Raising a lower bound with T1 and T2 operators, a few at a time: one C–C σ bond and one C–Cl σ bond of the molecule ClC1C=N1

The molecule C₂H₂ClN (SMILES ClC1C=N1, with its heavy atoms numbered from the left). Bond lengths in Å: Cl–C2 1.76; C2–C3 1.44. We keep 4 electrons in 4 atom-centred combinations of RHF/6-31G* orbitals, and freeze the other 34. They are 1 = sp(Cl→C2), 2 = sp(C2→Cl), 3 = sp(C2→C3), 4 = sp(C3→C2).

Let a_p and b_p remove an up and a down electron from orbital p, and E_pq = a_p†a_q + b_p†b_q. Then H = Σ h_pq E_pq + ½ Σ (pq|rs) (E_pq E_rs − δ_qr E_ps) is defined by these rounded integrals, with h_pq = h_qp and (pq|rs) = (qp|rs) = (rs|pq). Any others are set to zero. That can drop small repulsion integrals, apart from their mean field, which we add to h. With that and the rounding, this H is only a model of the active space. Energies are in millihartree.
h11 = −1646, h22 = −1914, h33 = −1869, h44 = −1542, h12 = −393, h13 = −37, h14 = −32, h23 = −128, h24 = −13, h34 = −448
(11|11) = 650, (11|22) = 430, (11|33) = 329, (11|44) = 234, (22|22) = 756, (22|33) = 619, (22|44) = 363, (33|33) = 784, (33|44) = 486, (44|44) = 788
(12|12) = 17, (13|13) = 3, (23|23) = 57, (24|24) = 4, (34|34) = 14
(11|12) = 37, (11|13) = −9, (11|23) = 16, (11|24) = 9, (11|34) = −2, (22|12) = 28, (22|13) = 4, (22|23) = 22, (22|24) = 16, (22|34) = −10, (33|12) = −3, (33|13) = 12, (33|23) = 24, (33|24) = 4, (33|34) = 15, (44|12) = −3, (44|13) = 10, (44|14) = −2, (44|23) = 12, (44|24) = −22, (44|34) = 19
(12|23) = 5, (13|23) = −3, (14|23) = 2, (23|24) = −4, (23|34) = 5, (24|34) = −2

E₀ is the lowest energy of this finite-basis H for N↑ = 2 up and N↓ = 2 down electrons. Write u_p = a_p†a_p and d_p = b_p†b_p for the occupations. ⟨H⟩ is linear in the moments, the expectation values of normal-ordered products, which make up the reduced density matrices (RDMs). As H is real, we can take the state to be real, so that a product and its adjoint have the same moment. We also average every state over exchanging up and down, so that ⟨d1⟩ = ⟨u1⟩ and so on. Minimizing ⟨H⟩ over all values of the moments that meet a chosen set of necessary conditions is a semidefinite program, and gives a lower bound (the variational 2-RDM method, or bootstrap).

The N-representability conditions that we impose are:
- Sum rules: ⟨(N↑ − 2)X⟩ = ⟨(N↓ − 2)X⟩ = 0, where X is 1, a_p†a_q or b_p†b_q.
- The square O†O has ⟨O†O⟩ ≥ 0 for every real combination O of the operators in a chosen basis, so that their moment matrix ⟨A†B⟩ is positive semidefinite. It has a block for each way of changing N↑ and N↓, up to exchanging them: a†a (with b†b and 1), a†b, aa, ba, a†a†, a†b†, a and a†. Complete blocks give the P (pair), Q (hole pair) and G (particle–hole) conditions.

For a cubic operator O, the three-body terms cancel in the anticommutator {O†, O} = O†O + OO†, which we take as its square. So ⟨{O†, O}⟩ ≥ 0 is one more condition on the same moments (Erdahl). Cubic operators in the basis get blocks of their own, with entries ⟨{A†, B}⟩. The blocks are a†aa (with b†ba) and b†aa, which if complete give the T2 condition, and aaa and baa, which give T1. As in the T2′ condition, block a†aa can also take linear operators L′ and L″, through ⟨(O + L′)†(O + L′) + (O + L″)(O + L″)†⟩ ≥ 0.

This H is small enough to diagonalize, so we do that first. To make a trial state, we take the main kets of the exact lowest state, and optimize and round their amplitudes. This trial state, which we don't normalize, gives an upper bound. In its kets, pq creates the singlet pair a_p†b_q† + a_q†b_p†, and pp creates a_p†b_p†.
ψ = 500|12 34⟩ + 494|11 34⟩ + 456|11 33⟩ + 422|12 33⟩ + 410|12 44⟩ + 380|11 44⟩ + 343|22 34⟩ + 307|22 44⟩ + 274|22 33⟩ − 23|14 33⟩ − 17|14 22⟩ − 15|11 22⟩ + 14|14 23⟩ + 12|11 24⟩ + 12|13 44⟩ − 12|24 33⟩ − 8|33 44⟩ + 6|23 44⟩ − 4|13 22⟩
Its energy is U ≈ −5878.502, and its correlation energy, counted from the determinant of its most occupied natural orbitals, is 27. The orbitals hold 1.15, 0.85, 1.02 and 0.98 electrons. By the gap we mean U minus the lower bound, and by a gain or loss a rise or fall of the lower bound. We also use E₀ to judge our progress and decide when to stop.

We start with every linear and quadratic operator in the basis. The bound is then −5879.162.

At each step we look for single operators or small groups that would rule out the current minimizer, and shortlist them, mainly by cheap estimates that use ψ. We try each candidate by solving again, and keep the one that raises the bound most per operator. Those that we show or work through are picked afterwards: the winner, and a sample that favours large gains and violations. Choices are made before rounding, and ties or very near ties are broken arbitrarily. Gains, losses and computed bounds follow from the rounded gaps, so a very small gain or loss shows as zero. Moments, matrix entries, weights and other diagnostics are each rounded from unrounded values, so they can disagree in the last digits, or show as zero when small. Numbers are computed in floating point unless they are called proved. Proved bounds are rounded outwards, and the windows between them come from the printed numbers, as do percentages. By the minimizer we mean the optimal moments, taken near their analytic centre if they aren't unique.

The dual solution is a certificate: it writes ⟨H⟩ as the bound plus nonnegative terms, such as weighted squares. A term's slack is its value in ψ, so the slacks add up to the gap and show where the bound, or ψ, falls short. In a tight certificate, an operator's square can therefore have a large weight only if the operator nearly annihilates ψ. A certificate's split into squares isn't unique, so squares that we quote in different places can come from different splits.

Step 1. The gap is 0.660. We try 24 candidates, and show 9.
Terms with most slack, taking at most one from each block: the square of u4 + d4 + 0.99 u3 − 1.97 + … with weight 314 has 0.25; the square of a3†b3 + 0.52 a4†b3 − 0.47 a3†b4 − 0.26 a2†b2 + … with weight 284 has 0.06.
(a) The minimizer has ⟨a2†b3†b2a3⟩ = −0.0077 (−0.0047 in ψ; coefficient 114 in ⟨H⟩, counting every term with this moment). For A = b2†a2a1, B = b4†a4a3 and C = b3†a3a1,
⟨{A†, A}⟩ = ⟨u2⟩ + ⟨u1u2⟩ − ⟨u1d2⟩ − ⟨u2d2⟩ = 0.00009
⟨{A†, B}⟩ = 0, ⟨{B†, B}⟩ = ⟨u4⟩ + ⟨u3u4⟩ − ⟨u3d4⟩ − ⟨u4d4⟩ = 0.0003
⟨{A†, C}⟩ = −⟨a2†b3†b2a3⟩ = 0.0077, ⟨{B†, C}⟩ = ⟨a1†b4†b3a4⟩ = −0.0090, ⟨{C†, C}⟩ = ⟨u3⟩ + ⟨u1u3⟩ − ⟨u1d3⟩ − ⟨u3d3⟩ = 0.29
So O = A − 0.8B − 0.05C has ⟨{O†, O}⟩ = −0.00048, against 0.000032 in ψ.
Adding b2†a2a1, b3†a3a1 and b4†a4a3 gains 0.169, though none of them helps alone.
(b) The minimizer has ⟨d4a1†a3⟩ = −0.0008 (−0.0016 in ψ; coefficient 40 in ⟨H⟩). For A = b4†a4a3, B = b3†a3a1 and C = b4†a4a1,
⟨{A†, A}⟩ = ⟨u4⟩ + ⟨u3u4⟩ − ⟨u3d4⟩ − ⟨u4d4⟩ = 0.00028
⟨{A†, B}⟩ = ⟨a1†b4†b3a4⟩ = −0.00901, ⟨{B†, B}⟩ = ⟨u3⟩ + ⟨u1u3⟩ − ⟨u1d3⟩ − ⟨u3d3⟩ = 0.2855
⟨{A†, C}⟩ = ⟨u4a1†a3⟩ − ⟨d4a1†a3⟩ = 0.00880, ⟨{B†, C}⟩ = −⟨a3†b4†b3a4⟩ = −0.29182, ⟨{C†, C}⟩ = ⟨u4⟩ + ⟨u1u4⟩ − ⟨u1d4⟩ − ⟨u4d4⟩ = 0.2982
So O = A + 0.77B + 0.72C has ⟨{O†, O}⟩ = −0.00063, against 0.000031 in ψ.
Adding b3†a3a1, b4†a4a1 and b4†a4a3 gains 0.040, though none of them helps alone.
(c) For A = b3a2a1 and B = b2a3a1,
⟨{A†, A}⟩ = 1 − ⟨u1⟩ − ⟨u2⟩ − ⟨u3⟩ + ⟨u1u2⟩ + ⟨u1d3⟩ + ⟨u2d3⟩ = 0.00007
⟨{A†, B}⟩ = ⟨a2†b3†b2a3⟩ = −0.0077, ⟨{B†, B}⟩ = 1 − ⟨u1⟩ − ⟨u2⟩ − ⟨u3⟩ + ⟨u1u3⟩ + ⟨u1d2⟩ + ⟨u2d3⟩ = 0.28
So O = A + 0.03B has ⟨{O†, O}⟩ = −0.00014, against 0.00018 in ψ.
Adding b3a2a1 and b2a3a1 gains 0.042, though neither helps alone.
Gains from other candidates: b1†a2a1, b1†a3a2 and b4†a4a2 → 0.065; b2†a4a2, b3†a4a3 and b4†a4a2 → 0.105; b4a2a1, b4a3a2 and b3a4a2 → 0.040; b4a2a1, b3a4a2 and b2a4a3 → 0.169; b4a3a1, b1a4a1 and b1a4a3 → 0.065; b1a4a1, b3a4a1 and b1a4a3 → 0.063.
We keep b2†a2a1, b3†a3a1 and b4†a4a3. To see why b4†a4a3 and b3†a3a1 go together, note that b4†a4a3|14 33⟩ = b3†a3a1|11 34⟩. These kets have amplitudes −23 and 494 in ψ, so they cancel in b4†a4a3 + 0.047 b3†a3a1. Its square averages to 0.00022 in ψ, against 0.00051 for b4†a4a3 alone. The new certificate has b3†a3a1 in the square of b4†a4a3 − 0.98 b2†a2a1 + 0.05 b3†a3a1, with weight 469, and its cross terms with b3†a3a1 supply 43 of the coefficient 114 of ⟨a2†b3†b2a3⟩ in ⟨H⟩.

In tables, O combines the new operators, and perhaps some already in the basis, so that its square has a negative average at the minimizer.

Step 2. The gap is 0.491. We try 24 candidates, and show 6.
Slack in each block or other part of the certificate, leaving out any that rounds to zero: a†a 0.308, a†b 0.006, aa 0.003, ba 0.058, a†a† 0.003, a†b† 0.102, b†aa 0.011.
Terms with most slack: the square of u4 + d4 + 0.81 u3 − 1.71 + … with weight 293 has 0.17; the square of a3†b3† + 0.75 a2†b2† + 0.56 a3†b4† + 0.56 a4†b3† + … with weight 76 has 0.040.
The minimizer has ⟨u2d4⟩ = 0.2180 (0.2165 in ψ). For A = b4†a2a1, B = b1†a3a1 and C = b3†a3a1,
⟨{A†, A}⟩ = ⟨u4⟩ + ⟨u1u2⟩ − ⟨u1d4⟩ − ⟨u2d4⟩ = 0.00011
⟨{A†, B}⟩ = −⟨a1†b2†b3a4⟩ = −0.0081, ⟨{B†, B}⟩ = ⟨u1⟩ + ⟨u1u3⟩ − ⟨u1d1⟩ − ⟨u1d3⟩ = 0.28
⟨{A†, C}⟩ = −⟨a2†b3†b4a3⟩ = −0.0045, ⟨{B†, C}⟩ = ⟨a1†a3⟩ − ⟨d1a1†a3⟩ − ⟨d3a1†a3⟩ = 0.00, ⟨{C†, C}⟩ = ⟨u3⟩ + ⟨u1u3⟩ − ⟨u1d3⟩ − ⟨u3d3⟩ = 0.28
So O = A + 0.03B + 0.02C has ⟨{O†, O}⟩ = −0.00019, against 0.00016 in ψ.
Adding b1†a3a1 and b4†a2a1 gains 0.098, and separately they gain 0.005 and 0.013.
Other candidates:
add | O | ⟨{O†, O}⟩ | in ψ | gain
b1†a3a1, b1†a4a2, b4†a2a1 | b4†a2a1 + 0.13 b1†a3a1 − 0.1 b1†a4a2 | −0.00023 | 0.00037 | 0.157
b1†a3a1, b2†a3a2 | b2†a2a1 − 0.87 b1†a3a1 − 0.87 b2†a3a2 − 0.04 b3†a3a1 | −0.00060 | 0.000031 | 0.032
b4†a2a1 | b4†a2a1 − 0.8 b2†a2a1 + 0.03 b3†a3a1 | −0.00023 | 0.00013 | 0.013
b4†a4a1 | b3†a3a1 + 0.98 b4†a4a1 | −0.000072 | 0.00017 | 0.008
b1a4a2, b4a4a3 | b4a4a3 − 0.03 b1a4a2 | −0.00012 | 0.00019 | 0.028
We keep b1†a3a1, b1†a4a2 and b4†a2a1.

Step 3. The gap is 0.334. We try 24 candidates, and show 8.
Terms with most slack: the square of b4†a2a1 + 0.41 b4†a4a3 − 0.18 b2†a2a1 + 0.07 b1†a3a1 + … with weight 835 has 0.06; the square of u4 + d4 − 0.87 u1 − 0.87 d1 + … with weight 69 has 0.05; the square of a3†b3† + 0.71 a2†b2† − 0.69 a1†b1† − 0.47 a4†b4† + … with weight 29 has 0.035.
The minimizer has ⟨u2d4⟩ = 0.2179 (0.2165 in ψ). For A = b4†a2a1, B = b2†a4a3 and C = b1†a3a1,
⟨{A†, A}⟩ = ⟨u4⟩ + ⟨u1u2⟩ − ⟨u1d4⟩ − ⟨u2d4⟩ = 0.00015
⟨{A†, B}⟩ = 0, ⟨{B†, B}⟩ = ⟨u2⟩ − ⟨u2d3⟩ − ⟨u2d4⟩ + ⟨u3u4⟩ = 0.00034
⟨{A†, C}⟩ = −⟨a1†b2†b3a4⟩ = −0.0049, ⟨{B†, C}⟩ = ⟨a1†b2†b1a4⟩ = −0.0080, ⟨{C†, C}⟩ = ⟨u1⟩ + ⟨u1u3⟩ − ⟨u1d1⟩ − ⟨u1d3⟩ = 0.280
So O = A + 0.9B + 0.04C has ⟨{O†, O}⟩ = −0.000095, against 0.000060 in ψ.
Adding b2†a4a3 gains 0.050.
Other candidates:
add | O | ⟨{O†, O}⟩ | in ψ | gain
b2†a4a1 | b4†a2a1 + 0.5 b2†a2a1 + 0.2 b1†a3a1 − 0.1 b1†a4a2 + 0.1 b2†a4a1 | −0.00013 | 0.00011 | 0.090
b2†a4a1, b2†a4a2 | b4†a2a1 + 0.47 b2†a4a1 + 0.46 b1†a4a2 − 0.15 b2†a4a2 | −0.00040 | 0.00019 | 0.131
b2†a3a2 | b1†a3a1 + b2†a3a2 − 0.9 b2†a2a1 + 0.05 b3†a3a1 | −0.00030 | 0.000019 | 0.034
b2†a4a2 | b4†a2a1 + 0.6 b2†a2a1 + 0.23 b1†a3a1 − 0.22 b1†a4a2 + 0.04 b2†a4a2 | −0.000064 | 0.00012 | 0.020
b3†a4a2 | b4†a2a1 + 0.4 b2†a2a1 + 0.07 b3†a4a2 + 0.06 b1†a3a1 − 0.055 b3†a3a1 − 0.045 b1†a4a2 | −0.000031 | 0.000065 | 0.014
b4†a4a1 | b2†a2a1 − b3†a3a1 − 0.96 b4†a4a1 + 0.04 b1†a3a1 | −0.00047 | 0.00038 | 0.017
b4†a4a2 | b4†a2a1 + 0.05 b1†a3a1 − 0.04 b1†a4a2 + 0.01 b3†a3a1 + 0.01 b4†a4a2 | −0.000025 | 0.000028 | 0.026
We keep b2†a4a1, which takes two electrons from sp(Cl→C2) and sp(C3→C2) and puts one into sp(C2→Cl).

Step 4. The gap is 0.244. We try 24 candidates, and show 9.
Terms with most slack: the square of u1 + d1 − 0.96 u4 − 0.96 d4 + … with weight 83 has 0.043; the square of b4†a2a1 + 0.4 b4†a4a3 + 0.14 b1†a3a1 − 0.07 b1†a4a2 + … with weight 829 has 0.020; the square of a1†b1† − 0.99 a3†b3† − 0.43 a3†b4† − 0.43 a4†b3† + … with weight 40 has 0.020.
The minimizer has ⟨u2u4⟩ = 0.2107 (0.2116 in ψ) and ⟨u2d4⟩ = 0.2183 (0.2165 in ψ). For A = b1†a4a2, B = b2†a4a1, C = b1†a3a1 and D = b1†a4a1,
⟨{A†, A}⟩ = ⟨u1⟩ − ⟨u1d2⟩ − ⟨u1d4⟩ + ⟨u2u4⟩ = 0.22831
⟨{A†, B}⟩ = −⟨a1†b1†b2a2⟩ = −0.19916, ⟨{B†, B}⟩ = ⟨u2⟩ + ⟨u1u4⟩ − ⟨u1d2⟩ − ⟨u2d4⟩ = 0.19876
⟨{A†, C}⟩ = ⟨a1†a3†a4a2⟩ = 0.24645, ⟨{B†, C}⟩ = −⟨a1†b4†b3a2⟩ = −0.22807, ⟨{C†, C}⟩ = ⟨u1⟩ + ⟨u1u3⟩ − ⟨u1d1⟩ − ⟨u1d3⟩ = 0.2789
⟨{A†, D}⟩ = −⟨d1a1†a2⟩ + ⟨u4a1†a2⟩ = −0.04880, ⟨{B†, D}⟩ = ⟨a1†a2⟩ − ⟨d1a1†a2⟩ − ⟨d4a1†a2⟩ = −0.04000, ⟨{C†, D}⟩ = ⟨u1a3†a4⟩ − ⟨d1a3†a4⟩ = 0.0001, ⟨{D†, D}⟩ = ⟨u1⟩ + ⟨u1u4⟩ − ⟨u1d1⟩ − ⟨u1d4⟩ = 0.2933
So O = A + 0.6B − 0.4C + 0.25D has ⟨{O†, O}⟩ = −0.00028, against 0.00012 in ψ.
Adding b1†a4a1 gains 0.035.
Other candidates:
add | O | ⟨{O†, O}⟩ | in ψ | gain
b1†a3a2 | b4†a2a1 + 0.5 b2†a2a1 + 0.4 b1†a4a2 + 0.37 b2†a4a1 + 0.15 b1†a3a2 | −0.00022 | 0.00015 | 0.012
b1†a4a3 | b4†a4a3 + 0.9 b1†a4a3 − 0.9 b2†a2a1 + 0.06 b3†a3a1 + 0.05 b1†a4a2 + 0.05 b2†a4a1 | −0.00010 | 0.00013 | 0.014
b2†a3a1 | b1†a4a2 + b4†a2a1 + 0.66 b2†a4a1 − 0.4 b1†a3a1 − 0.3 b2†a3a1 | −0.00047 | 0.00059 | 0.012
b2†a3a2 | b1†a3a1 + 0.92 b2†a3a2 + 0.07 b2†a4a1 + 0.03 b3†a3a1 | −0.00018 | 0.000089 | 0.046
b2†a4a2 | b1†a4a2 + 0.6 b2†a4a1 − 0.4 b1†a3a1 − 0.26 b2†a4a2 | −0.00034 | 0.00012 | 0.041
b4†a4a1 | b2†a2a1 − b3†a3a1 − 0.96 b4†a4a1 + 0.03 b1†a3a1 | −0.00067 | 0.00037 | 0.036
b4†a3a2 | b2†a2a1 − 0.11 b3†a3a1 − 0.11 b4†a3a2 + 0.07 b1†a3a1 + 0.065 b2†a4a1 | −0.000066 | 0.000089 | 0.031
b2a3a1, b1a3a2 | b2a3a1 − 0.97 b1a3a2 | −0.000067 | 0.00017 | 0.004
We keep b2†a3a2, which takes two electrons from sp(C2→Cl) and sp(C2→C3) and puts one into sp(C2→Cl). Note that b1†a3a1|12 34⟩ = −b2†a3a2|12 34⟩ and b1†a3a1|14 23⟩ = b2†a3a2|12 34⟩. In ψ, |12 34⟩ and |14 23⟩ have amplitudes 500 and 14, so they cancel in b1†a3a1 + 0.97 b2†a3a2. Its square averages to 0.0005 in ψ, against 0.28 for b1†a3a1 alone. The new certificate has b2†a3a2 in the square of b4†a2a1 + 0.58 b1†a3a1 + 0.41 b2†a3a2 + 0.15 b4†a4a3 + …, with weight 453.

Step 5. The gap is 0.198. We try 22 candidates, and show 5.
Slack by part: a†a 0.111, a†b 0.012, aa 0.006, ba 0.014, a†a† 0.006, a†b† 0.024, b†aa 0.025.
The minimizer has ⟨u2d4⟩ = 0.2182 (0.2165 in ψ). For A = b4†a2a1, B = b1†a4a2, C = b2†a4a1 and D = b1†a3a2,
⟨{A†, A}⟩ = ⟨u4⟩ + ⟨u1u2⟩ − ⟨u1d4⟩ − ⟨u2d4⟩ = 0.000104
⟨{A†, B}⟩ = ⟨a1†b1†b4a4⟩ = −0.00220, ⟨{B†, B}⟩ = ⟨u1⟩ − ⟨u1d2⟩ − ⟨u1d4⟩ + ⟨u2u4⟩ = 0.22826
⟨{A†, C}⟩ = −⟨a2†b2†b4a4⟩ = 0.00210, ⟨{B†, C}⟩ = −⟨a1†b1†b2a2⟩ = −0.19905, ⟨{C†, C}⟩ = ⟨u2⟩ + ⟨u1u4⟩ − ⟨u1d2⟩ − ⟨u2d4⟩ = 0.19880
⟨{A†, D}⟩ = ⟨a1†b1†b4a3⟩ = −0.00131, ⟨{B†, D}⟩ = −⟨d1a3†a4⟩ + ⟨u2a3†a4⟩ = −0.0734, ⟨{C†, D}⟩ = 0, ⟨{D†, D}⟩ = ⟨u1⟩ − ⟨u1d2⟩ − ⟨u1d3⟩ + ⟨u2u3⟩ = 0.1989
So O = A + 0.28B + 0.27C + 0.1D has ⟨{O†, O}⟩ = −0.000086, against 0.00015 in ψ.
Adding b1†a3a2 gains 0.009.
Other candidates:
add | O | ⟨{O†, O}⟩ | in ψ | gain
b1†a4a1 | b1†a4a2 + b4†a2a1 + 0.7 b2†a4a1 − 0.3 b1†a3a1 + 0.27 b1†a4a1 | −0.00067 | 0.00018 | 0.024
b2†a4a2 | b1†a4a2 + b4†a2a1 + 0.7 b2†a4a1 − 0.3 b1†a3a1 − 0.27 b2†a4a2 | −0.00069 | 0.00015 | 0.026
b3†a4a3 | b4†a4a3 − 0.7 b2†a2a1 − 0.6 b3†a4a3 + 0.06 b1†a3a1 + 0.06 b2†a4a1 + 0.06 b3†a3a1 | −0.000080 | 0.000054 | 0.010
b4†a3a2 | b2†a2a1 + 0.7 b4†a2a1 − 0.12 b4†a3a2 − 0.1 b3†a3a1 + 0.09 b1†a3a1 + 0.08 b2†a4a1 | −0.000079 | 0.000079 | 0.027
We keep b4†a3a2, which takes two electrons from sp(C2→Cl) and sp(C2→C3) and puts one into sp(C3→C2). The new certificate has b4†a3a2 in the square of b4†a2a1 + 0.41 b1†a3a1 + 0.35 b2†a2a1 + 0.26 b2†a3a2 − 0.06 b4†a3a2 + …, with weight 523, and its cross terms with b4†a3a2 supply 15 of the coefficient 16 of ⟨d3a2†a4⟩ in ⟨H⟩.

Step 6. The gap is 0.171. We try 22 candidates, and show 7.
The minimizer has ⟨u2d4⟩ = 0.2180 (0.2165 in ψ) and ⟨a2†b2†b4a4⟩ = −0.0019 (−0.0027 in ψ; coefficient 8 in ⟨H⟩). For A = b4†a2a1, B = b2†a4a1, C = b1†a4a2 and D = b1†a4a1,
⟨{A†, A}⟩ = ⟨u4⟩ + ⟨u1u2⟩ − ⟨u1d4⟩ − ⟨u2d4⟩ = 0.00009
⟨{A†, B}⟩ = −⟨a2†b2†b4a4⟩ = 0.00192, ⟨{B†, B}⟩ = ⟨u2⟩ + ⟨u1u4⟩ − ⟨u1d2⟩ − ⟨u2d4⟩ = 0.19886
⟨{A†, C}⟩ = ⟨a1†b1†b4a4⟩ = −0.00203, ⟨{B†, C}⟩ = −⟨a1†b1†b2a2⟩ = −0.19907, ⟨{C†, C}⟩ = ⟨u1⟩ − ⟨u1d2⟩ − ⟨u1d4⟩ + ⟨u2u4⟩ = 0.2282
⟨{A†, D}⟩ = −⟨a1†b2†b4a4⟩ = −0.00185, ⟨{B†, D}⟩ = ⟨a1†a2⟩ − ⟨d1a1†a2⟩ − ⟨d4a1†a2⟩ = −0.0400, ⟨{C†, D}⟩ = −⟨d1a1†a2⟩ + ⟨u4a1†a2⟩ = −0.0489, ⟨{D†, D}⟩ = ⟨u1⟩ + ⟨u1u4⟩ − ⟨u1d1⟩ − ⟨u1d4⟩ = 0.2930
So O = A + 0.39B + 0.37C + 0.12D has ⟨{O†, O}⟩ = −0.00019, against 0.00016 in ψ.
Adding b1†a4a1 gains 0.041.
Gains from other candidates: b2†a4a2 → 0.032; b3†a4a1 → 0.021; b3†a3a2 → 0.024; b3†a4a3 → 0.013; b4†a4a2 → 0.027; b1a2a1, b3a3a2 and b4a4a2 → 0.000.
We keep b1†a4a1, which takes two electrons from sp(Cl→C2) and sp(C3→C2) and puts one into sp(Cl→C2).

Step 7. The gap is 0.130. We try 22 candidates, and show 9.
Terms with most slack: the square of u4 + d4 + 0.74 a3†a4 − 0.74 + … with weight 185 has 0.030; the square of b4†a2a1 + 0.67 b1†a4a2 + 0.52 b2†a4a1 + 0.48 b2†a2a1 + … with weight 270 has 0.009.
add | O | ⟨{O†, O}⟩ | in ψ | gain
b1†a2a1 | b2†a2a1 + 0.4 b1†a2a1 + 0.1 b1†a3a1 + 0.1 b2†a4a1 − 0.1 b3†a3a1 − 0.1 b4†a3a2 | −0.000037 | 0.000060 | 0.008
b2†a4a2 | b1†a4a2 − 0.79 b2†a4a2 + 0.66 b2†a4a1 − 0.51 b1†a4a1 − 0.34 b1†a3a1 | −0.00027 | 0.000069 | 0.017
b2†a4a3 | b2†a4a3 − 0.8 b2†a2a1 + 0.8 b4†a4a3 − 0.04 b2†a4a1 + 0.03 b3†a3a1 | −0.000084 | 0.000053 | 0.018
b3†a4a1 | b4†a2a1 − 0.7 b2†a2a1 + 0.12 b3†a3a1 + 0.11 b4†a3a2 − 0.03 b3†a4a1 | −0.000062 | 0.000046 | 0.020
b3†a3a2 | b4†a2a1 − 0.7 b2†a2a1 + 0.12 b3†a3a1 + 0.11 b4†a3a2 − 0.02 b3†a3a2 | −0.000059 | 0.000053 | 0.022
b3†a4a2, b4†a3a1 | b4†a2a1 − 0.9 b2†a2a1 + 0.22 b3†a3a1 − 0.2 b3†a4a2 + 0.05 b4†a3a1 | −0.00010 | 0.000086 | 0.053
b3†a4a2, b4†a4a2 | b4†a2a1 − 0.9 b2†a2a1 + 0.21 b3†a3a1 − 0.2 b3†a4a2 + 0.04 b4†a4a2 | −0.00012 | 0.000062 | 0.033
b3†a4a3 | b3†a4a3 + 0.96 b1†a4a2 + 0.67 b2†a4a1 + 0.3 b2†a3a2 + 0.27 b1†a4a1 | −0.00023 | 0.000082 | 0.009
b4†a3a1 | b4†a2a1 − 0.7 b2†a2a1 + 0.12 b3†a3a1 + 0.11 b4†a3a2 + 0.03 b4†a3a1 | −0.000068 | 0.000040 | 0.021
We keep b3†a4a2 and b4†a3a1. Note that (b4†a3a2)†|11 44⟩ = −(b3†a4a2)†|11 33⟩. These kets have amplitudes 380 and 456 in ψ, so they cancel in the adjoint of b4†a3a2 + 0.83 b3†a4a2. Its square averages to 0.0039 in ψ, against 0.19 for b4†a3a2 alone. The new certificate has b3†a4a2 in the square of b3†a4a2 + 0.68 b4†a3a2 − 0.33 b3†a3a1 − 0.08 b1†a4a2 + …, with weight 528, and its cross terms with b3†a4a2 supply −84 of the coefficient −148 of ⟨a1†a3⟩ in ⟨H⟩.

Step 8. The gap is 0.077. We try 19 candidates, and show 3.
add | O | ⟨{O†, O}⟩ | in ψ | gain
b1†a4a3 | b1†a4a2 + 0.9 b1†a4a3 + 0.65 b2†a4a1 − 0.35 b1†a3a1 + 0.24 b1†a4a1 | −0.00015 | 0.000092 | 0.007
b3†a2a1 | b4†a2a1 + 0.8 b3†a2a1 + 0.08 b1†a3a1 − 0.07 b1†a4a2 + 0.04 b4†a3a1 + 0.02 b3†a3a1 | −0.000081 | 0.000022 | 0.024
b3†a4a3 | b1†a4a2 + 0.7 b3†a4a3 + 0.67 b2†a4a1 − 0.33 b1†a3a1 + 0.27 b1†a4a1 | −0.000052 | 0.000038 | 0.019
We keep b3†a2a1, which takes two electrons from sp(Cl→C2) and sp(C2→Cl) and puts one into sp(C2→C3).

Step 9. The gap is 0.053. We try 20 candidates, and show 2.
Terms with most slack: the square of u1 + d1 + 0.78 u4 − 1.8 + … with weight 223 has 0.021; the square of a3†b3† + 0.72 a3†b4† + 0.72 a4†b3† + 0.68 a4†b4† + … with weight 58 has 0.004.
add | O | ⟨{O†, O}⟩ | in ψ | gain
b1†a3a2, b2†a3a1, b3†a4a1 | b3†a2a1 − 0.86 b2†a3a1 − 0.68 b1†a3a2 − 0.24 b1†a3a1 − 0.19 b1†a4a1 − 0.08 b3†a4a1 | −0.00014 | 0.000045 | 0.016
b2†a4a2 | b1†a4a2 + 0.7 b2†a4a1 − 0.65 b2†a4a2 − 0.38 b1†a4a1 + 0.3 b2†a3a2 + 0.01 b3†a3a1 | −0.000073 | 0.000024 | 0.008
We keep b2†a4a2, which takes two electrons from sp(C2→Cl) and sp(C3→C2) and puts one into sp(C2→Cl).

With 14 operators added, the bound is −5878.547 and the gap is 0.045. We stop here, because little is left to gain in this way.

Gains from completing one block: a†aa → 0.043; b†aa → 0.018; aaa → 0.000; baa → 0.018.
Completing every cubic block would leave a gap of 0.002.

A cheaper search takes the candidate with the highest score per operator at each step, without trying the others. Let −v be the lowest eigenvalue that the candidate's block would have at the minimizer, and s the average in ψ of that eigenvector's square. From the same start, each score picks up to 13 operators, and stops sooner if it finds no candidate that fits. These are its picks, and the gap after each:
By the violation v: b1†a4a2, b2†a3a1, b2†a4a2 and b3†a4a3 → 0.554; b3†a2a1 → 0.512; b3†a4a1 → 0.305; b1†a3a2 → 0.246; b2†a4a1 → 0.194; b1†a4a1 → 0.142; b1†a3a1 → 0.134; b1†a4a3 → 0.123; b4†a3a1 → 0.108; b2†a4a3 → 0.090.
By the relative violation v/(v + s): b1†a4a1 and b3†a4a3 → 0.618; b1†a2a1 → 0.525; b2†a4a2 → 0.507; b1†a4a3 → 0.487; b3†a3a2 → 0.390; b3†a4a1 → 0.278; b4†a4a2 → 0.210; b3†a2a1 → 0.179; b2†a4a3 → 0.161; b2†a4a1 → 0.149; b4†a2a1 → 0.132; b1†a3a2 → 0.125.
By their product v²/(v + s): b1†a4a2, b2†a3a1, b2†a4a2 and b3†a4a3 → 0.554; b1†a4a1 → 0.514; b1†a2a1 → 0.442; b3†a2a1 and b4†a4a2 → 0.266; b1†a3a2 → 0.192; b4†a2a1 → 0.160; b3†a4a1, b3†a4a2 and b4†a3a1 → 0.075.
The search above left 0.053 after 13 operators.

The sum-of-squares certificate for the conditions that we chose, rounded to rational numbers and verified in exact arithmetic, proves E₀ ≥ −5878.547. These are some of its main squares:
weight | operator | slack
252 | u1 + 0.75 u4 − 0.56 a1†a2 − 1.13 + … | 0.014
1276 | b4†a2a1 + 0.23 b3†a2a1 − 0.11 b2†a4a2 − 0.1 b1†a4a1 + … | 0.001
477 | b3†a4a2 + 0.68 b4†a3a2 − 0.32 b3†a3a1 + 0.29 b1†a3a1 + … | 0.0004
382 | b2†a2a1 + 0.25 b1†a3a1 + 0.15 b2†a3a2 − 0.1 b4†a3a2 + … | 0.001
361 | b1†a4a2 + 0.7 b2†a4a1 + 0.38 b2†a3a2 + 0.15 b1†a4a1 + … | 0.001
71 | b1†a3a1 + 0.91 b2†a3a2 − 0.13 b3†a2a1 + 0.09 b2†a4a1 + … | <0.0001
Note that (b2†a4a1)†|22 34⟩ = −(b1†a4a2)†|11 34⟩. These kets have amplitudes 343 and 494 in ψ, so they cancel in the adjoint of b2†a4a1 + 0.69 b1†a4a2. Its square averages to 0.033 in ψ, against 0.20 for b2†a4a1 alone.

With the trial state, we have proved −5878.547 ≤ E₀ ≤ −5878.501, a window of 0.046, or 0.17% of ψ's correlation energy. Our earlier diagonalization gave E₀ ≈ −5878.504, so the lower bound is off by 0.043 and the upper by 0.003.